Temple's inequality for a linear-plus-cubic potential in two dimensions

A particle in two dimensions has H = −∇² + V with V = 4r³ + 4r (ħ²/2m = 1). E₀ is its lowest energy with angular momentum ℓ = 3. Enclose E₀ from the mean and variance of H in simple states, with a proved bound on the next level.

Bounds are rounded outwards (lower ones down, upper ones up), and energy variances are rounded up. Gaps and percentages come from the rounded numbers as printed.

Writing ψ = r³e^(3iθ)f(r) makes f a radial function in 8 dimensions, with ∇²f = f″ + 7f′/r and weight r⁷.

Let E₁ be the next level in this sector. The harmonic potential V₀ = 9r² has levels eₙ = 3(4n + 8). Since
  V − V₀ + 11/8 = 4r³ − 9r² + 4r + 11/8 = 4r(r − 5/4)² + (r − 9/8)² + 7/64 ≥ 0
min–max gives E₁ ≥ 36 − 11/8 = 277/8.

If E₁ ≥ ρ, then (H − E₀)(H − ρ) ≥ 0, so a state of mean energy η < ρ and variance σ² gives Temple's bounds η − σ²/(ρ − η) ≤ E₀ ≤ η. Take ρ = 277/8.

For f = φ = r^(5/2) e^(−6r), (H + 36)f = (4r³ + 4r + 72/r − 85/(4r²))φ. Averaging over the normalized φ², ⟨rⁿ⁺¹⟩/⟨rⁿ⟩ = (n + 13)/12, so ⟨1/r⁴⟩ = 96/55, ⟨1/r³⟩ = 72/55, ⟨1/r²⟩ = 12/11, ⟨1/r⟩ = 1, ⟨r⟩ = 13/12, ⟨r²⟩ = 91/72, ⟨r³⟩ = 455/288, ⟨r⁴⟩ = 455/216 and ⟨r⁶⟩ = 7735/1728. Then
  (f, (H + 36)f) = ⟨4r³ + 4r + 72/r − 85/(4r²)⟩ = 455/72 + 13/3 + 72 − 255/11 = 47101/792
  ‖(H + 36)f‖² = ⟨16r⁶ + 32r⁴ + 592r² − 170r + 576 − 170/r + 5184/r² − 3060/r³ + 7225/(16r⁴)⟩ = 7735/108 + 1820/27 + 6734/9 − 1105/6 + 576 − 170 + 62208/11 − 44064/11 + 8670/11 = 468167/132
so η = −36 + 47101/792 = 18589/792 and σ² = 468167/132 − (47101/792)² < 9.93. Thus E₀ ≥ 18589/792 − 9.93/(277/8 − 18589/792) > 22.58.

So 22.58 ≤ E₀ ≤ 23.48, a gap of 3.9% of the height above the bottom of the well. Numerically (uncertified) E₀ ≈ 23.177. On the same scale the lower bound misses it by 2.6%, and the upper by 1.3%. By Eckart's inequality this state has a squared overlap of at least (ρ − η)/(ρ − E₀) ≥ (4417/396)/(277/8 − 22.58) ≥ 0.926 with the true one.